The mixture A₄B in a two-dimensional trap, with Coulomb forces

Four bosons A of mass 6 and one particle B of mass 1 move in ℝ², each with p²/2m + ½mx² (ħ = ω = 1). A pair at distance r has V = 4/r for AA and V = 2/r for AB. E is the ground-state energy.

Bounds, including those on the pairs' levels, are rounded outwards (lower ones down, upper ones up). The gap and its percentage come from the printed numbers.

The total mass is 24 + 1 = 25. Post's identity makes H − 1 a sum of pair terms ½wp² + ½kr² + V, with k = mm′/25 and w = (m + m′)²/(25mm′). Bazley's projection certifies their levels.
pair | number | k | w | √(wk) | first order | level ≥
AA | 6 | 36/25 | 4/25 | 0.4800 | 0.4800 + 12.2799 | 4.6815
AB | 4 | 6/25 | 49/150 | 0.2800 | 0.2800 + 3.2819 | 1.7196
So E ≥ 1 + 6 × 4.6815 + 4 × 1.7196 = 35.9674.

The internal kinetic energy of A₄ can be reshared, since any normalized mix of pᵢ − P/N, pⱼ − P′/N′ and two species' relative momentum is conjugate to r, with P and P′ their total momenta. A share s from N bosons of total mass M gives like pairs w = 4s/M, and n unlike pairs √w = Σ√(s(N − 1)²/Mn) + √((M + M′)²/25MM′n). A gives 0.961 (was 24/25) to AA and 0.039 (was 1/25) to AB (0.34 s to optimize).
pair | w, rounded down | √(wk) | first order | level ≥
AA | 0.961 × 1/6 ≥ 0.16016 | 0.4802 | 0.4802 + 12.2769 | 4.6817
AB | [√(0.039 × 3/32) + √(25/96)]² ≥ 0.32578 | 0.2796 | 0.2796 + 3.2842 | 1.7193
Now E ≥ 1 + 6 × 4.6817 + 4 × 1.7193 = 35.9674.

From above take exp(−½Σar²), with a = 0.16 for AA and 0.049 for AB. A pair has ⟨r²⟩ = R and ⟨1/r⟩ = √(π/R), where R is its resistance in a network of conductances a. Modes within A have stiffness 4 × 0.16 + 1 × 0.049 = 0.689. Energies are rounded up.
pair | R | (1/2)a(1/m + 1/m′) | (1/2)kR | ⟨V⟩ | all such pairs
AA | 2/0.689 ≈ 2.90276 | 0.0267 | 2.0900 | 4.1614 | 37.6686
AB | (3/4)/0.689 + 1/0.1960 ≈ 6.1906 | 0.0286 | 0.7429 | 1.4248 | 8.7852
With the centre of mass, E ≤ 47.4538.

So 35.9674 ≤ E ≤ 47.4538. The gap 11.4864 is 37% of the trial state's Σ|⟨V⟩| = 30.7, and resharing gained nothing. Gaussians of the unrounded widths overshoot the reshared levels by totals of 9.5837 for AA and 1.8989 for AB, leaving 0.0038 for the trial state's extra kinetic energy and rounding.

Scaling every V gives:
V for AB | A's share to AB | Post | reshared | upper
0.4/r | 0.036 | 15.150 | 15.150 | 17.556
8/r | 0.04 | 83.901 | 83.901 | 117.469